Three qubits on a chain with XX coupling, and one mode with bond coupling

With Pauli matrices X, Y, Z and an untruncated oscillator a, in units of a's quantum,
H = 1.5(Z₁ + Z₂) + 3Z₃ − 0.5(X₁X₂ + X₂X₃) + a†a + 0.8(X₁X₂ − X₂X₃)(a + a†).
Bound the ground energy E from below, by sums of squares and by constraints on the ground state's moments.

Bounds are rounded outwards (lower ones down, upper ones up). Gaps and percentages come from the printed numbers, unless stated otherwise.

H is real and commutes with Z₁Z₂Z₃. A Ritz state with up to 10 quanta gives E ≤ −6.26282311, which is S ≈ 0.194 below the uncoupled level at −6.069. Dropping the square A†A with A = 0.8(X₁X₂ − X₂X₃) + a leaves −1.28 + 1.5(Z₁ + Z₂) + 3Z₃ − 0.5(X₁X₂ + X₂X₃) + 1.28X₁X₃, so E ≥ −7.5009, a gap of 6.4 S.

Any other squares A†A may be dropped too, if what remains acts on the qubits alone. Letting A combine a, a† and qubit operators of the same symmetry gives −6.2667, closing 99.7% of that gap. No single further pair of terms, a Pauli operator times a lowering and a raising operator, gains much.

Pruned and rounded, such a certificate is H = R + Σ Qᵢⱼvᵢ†vⱼ, with Q positive semidefinite and given by its lower triangle:
v = (X₁X₂, iY₁X₂, X₂X₃, iX₂Y₃, iX₁Y₂Z₃, a, a†),
Q = [0.85; −0.27, 0.1; −0.91, 0.31, 1.03; 0.91, −0.31, −1.02, 1.04; 0.47, −0.16, −0.53, 0.54, 0.29; 0.49, −0.12, −0.42, 0.39, 0.2, 0.81; 0.31, −0.12, −0.38, 0.39, 0.2, 0, 0.19].
Expanding reproduces H's terms with oscillators, here up to adjoints:
X₁X₂a: 0.49 + 0.31 = 0.8
X₂X₃a: −0.42 − 0.38 = −0.8
a†a: 0.81 + 0.19 = 1
iY₁X₂a: 0.12 − 0.12 = 0
iX₂Y₃a: −0.39 + 0.39 = 0
iX₁Y₂Z₃a: −0.2 + 0.2 = 0
What remains is R = −3.5 + 0.96(Z₁ + Z₃) + 1.5Z₂ − 0.5(X₁X₂ + X₂X₃) + 1.82X₁X₃ + 0.62Y₁Y₃ + 0.94Z₂Z₃ + 1.08X₁Z₂X₃ + 0.32Z₁Z₂Z₃, whose lowest eigenvalue gives E ≥ −6.385. This short version closes 90% of the first gap.

Allowing every A that is linear in the oscillator is the same as minimizing ⟨H⟩ over moments of degree 2 with all ⟨A†A⟩ ≥ 0, and gives −6.262879. An eigenstate also has ⟨[H, O]⟩ = 0, which that optimum violates. Of the most violated cases, these four gain most, with shares from unrounded bounds:
[H, Y₂Y₃a] = −0.8Z₂Z₃ + 0.8iX₁Z₂Y₃ − 3iX₂Y₃a − 6iY₂X₃a − Y₂Y₃a − iX₁Z₂Y₃a + 1.6i(X₁Z₂Y₃a² + X₁Z₂Y₃a†a) has the mean −8.5e-4. Imposed alone, it closes under 1% of what is left.
[H, Z₁X₂X₃a] = 0.8Z₁ − 0.8iY₁X₃ + iY₁X₃a − Z₁X₂X₃a + 6iZ₁X₂Y₃a + 3iZ₁Y₂X₃a − 1.6i(Y₁X₃a² + Y₁X₃a†a) has the mean −8.5e-4. Imposed alone, it closes under 1% of what is left.
[H, X₂X₃a²] = 1.6a − 1.6X₁X₃a − 2X₂X₃a² + 6iX₂Y₃a² + 3iY₂X₃a² has the mean 0.0013. Imposed alone, it closes under 1% of what is left.
[H, Z₁Y₂Y₃a²] = −1.6(Y₁Z₂Y₃a + Z₁Z₂Z₃a) − 3iZ₁X₂Y₃a² − 6iZ₁Y₂X₃a² − 2Z₁Y₂Y₃a² has the mean 0.0013. Imposed alone, it closes under 1% of what is left.
A ground state has ⟨O†[H, O]⟩ ≥ 0 as well, since O cannot lower its energy. One case limits the fourth moment:
O = a²: ⟨1.6(X₁X₂a†²a − X₂X₃a†²a) + 2a†²a²⟩ ≤ 0.

In the table O runs over the products whose commutator fits the degree, and ⟨Oᵢ†[H, Oⱼ]⟩ is a positive matrix. A row keeps the bound from a subset of its constraints if that came out higher.
constraints | moments | lower bound | gap/S | time
degree 2: squares | 103 | −6.262879 | 2.9e-4 | 30 ms
and [H, O] | 103 | −6.2628267 | 1.9e-5 | 30 ms
and O†[H, O] | 103 | −6.2628267* | 1.9e-5 | 0.3 s
degree 4: squares alone | 251 | −6.262879 | 2.9e-4 | 0.2 s
and O†[H, O] for O = a² | 251 | −6.262837 | 7.2e-5 | 0.2 s
and [H, O] | 251 | −6.26282396 | 4.4e-6 | 0.3 s
and O†[H, O] | 251 | −6.26282396* | 4.4e-6 | 4 s
*Proved, but the solver was too inaccurate to tell whether these constraints give more.
Squares of degree 4 alone gain nothing, as their quartic terms cannot cancel. The solver's residuals are bounded with the ground state's ‖aᵏψ‖ ≤ 1.6ᵏ, which follows from taking those powers for O. Maximizing ⟨H⟩ under the last row's constraints gives E ≤ −6.262786 with no trial state.

With ⟨H⟩ held below the Ritz bound, the sixth row encloses these moments of the equal mixture of ground states:
moment | first row's optimum (uncertified) | proved
⟨Z₁⟩ | −0.940 | [−0.9400, −0.9399]
⟨Z₂⟩ | −0.919 | [−0.9192, −0.9191]
⟨Z₃⟩ | −0.974 | [−0.9744, −0.9743]
⟨X₁X₂⟩ | 0.188 | [0.1882, 0.1883]
⟨X₂X₃⟩ | 0.069 | [0.0689, 0.0690]
⟨X₁X₂a⟩ | −0.195 | [−0.1952, −0.1951]
⟨X₂X₃a⟩ | 0.130 | [0.1294, 0.1295]
⟨a²⟩ | 0.260 | [0.2596, 0.2597]
⟨a†a⟩ | 0.097 | [0.0968, 0.0969]